Bounds on ground-state correlations in the spinless t–V model on the square lattice at n = 1/5

Spinless fermions move on an infinite two-dimensional lattice. The bond vectors, in the lattice basis, are (1,0), (0,1). Each site has four bonds.

  H = Σ_bonds [−t T_ij + V n_i n_j],

with T_ij = c†_i c_j + h.c. and n_i = c†_i c_i. Here t = 1 and V = 1. There are n = 1/5 fermions per site, and e is the ground-state energy per site. What can be proved about ⟨n(00) n(01)⟩ and ⟨T(00,01)⟩ and about other local means, in any ground state averaged over the translations and point symmetries of H? Sites are named by position, so 10 is the site at (1,0).

Bounds and proved ranges are rounded outwards (lower ends down, upper ends up), and a tiny safety margin can shift even round values. Percentages and ratios come from the printed numbers.

The state's expectation values (moments) have the given density, and obey four more kinds of constraint. Minimizing and maximizing a mean over all symmetric moments that do so is a semidefinite program, whose dual certifies the range.

Positivity: ⟨O†O⟩ ≥ 0 for every O on one bond, and for all linear combinations of the following. Operators are taken from windows: those of radius 0 to 4, counted in bonds, around the sites 00 01 hold 2, 8, 18, 32 and 50 sites. The largest supplies c_i. That of radius 3 supplies n_i; c†_i c_j; c_i c_j; ñ_i c_j. Here a pair i, j is a bond; ñ_i = n_i − ½. Adjoints are included. Positivity is also imposed for all O on the sites 00 01 02 10 11 12. These involve 468 moments and give e ≥ −0.5632.

Energy: a ground state lies below every trial state. Uncorrelated sites, filled at random, have energy 0.08. A Hartree–Fock state with about equal densities on all sites gives e ≤ −0.5351. Separate strips holding 9/10 of the bonds, in matrix-product states of bond dimension 50, give e ≤ −0.5040. So the moments' energy is held below −0.5351.

Stationarity: ⟨[H, O]⟩ = 0 for every number-conserving O. A search among O of low degree gave two independent equations with no new moments, raising the bound to −0.5631.

Stability: the state is a ground state of H − μN for some chemical potential μ, so ⟨O†[H − μN, O]⟩ ≥ 0. This is imposed for linear combinations of one-site operators from the window of radius 3. Since μ is unknown, they have to conserve N. For Hermitian O it is the sum rule ⟨[O, [H, O]]⟩ ≥ 0:
  O = n(00) gives 4⟨T(00,01)⟩ ≥ 0.

The table has the proved ranges as constraints are added, and then as some are weakened again.
constraints | ⟨n(00) n(01)⟩ | ⟨T(00,01)⟩ | seconds
single bonds and energy | 0.0000 to 0.0442 | 0.2675 to 0.4001 | <0.1
positivity and energy | 0.0009 to 0.0254 | 0.2685 to 0.2946 | 11
+ stationarity | 0.0024 to 0.0251 | 0.2699 to 0.2946 | 12
+ stability | 0.0024 to 0.0251 | 0.2699 to 0.2946 | 12
no energy ceiling | 0.0000 to 0.2001 | −0.0001 to 0.2946 | 9
no energy ceiling and no stability | 0.0000 to 0.2001 | −0.2946 to 0.2946 | 10
For ⟨n(00) n(01)⟩, stationarity narrows the range by 7.3%. With no ceiling it is 8.8 times as wide. For ⟨T(00,01)⟩, stationarity narrows the range by 5.4%. With no ceiling it is 12 times as wide, and there stability cuts 50% of the range.

With all constraints, the proved ranges are these, beside uncertified values.
mean | bonds apart | proved range | best trial state
⟨T(00,01)⟩ | 1 | 0.2699 to 0.2946 | 0.2870
⟨T(00,20)⟩ | 2 | 0.026 to 0.129 | 0.073
⟨T(00,11)⟩ | 2 | 0.152 to 0.212 | 0.194
⟨n(00) n(01)⟩ | 1 | 0.0024 to 0.0251 | 0.0194
⟨n(00) n(11)⟩ | 2 | 0.007 to 0.060 | 0.031
⟨n(00) n(20)⟩ | 2 | 0.003 to 0.078 | 0.039

The ranges prove, for instance, ⟨T(00,11)⟩ > ⟨T(00,20)⟩. The energy itself is known to 4.6% of the 0.6151 gained over the uncorrelated sites: −0.5631 ≤ e ≤ −0.5351.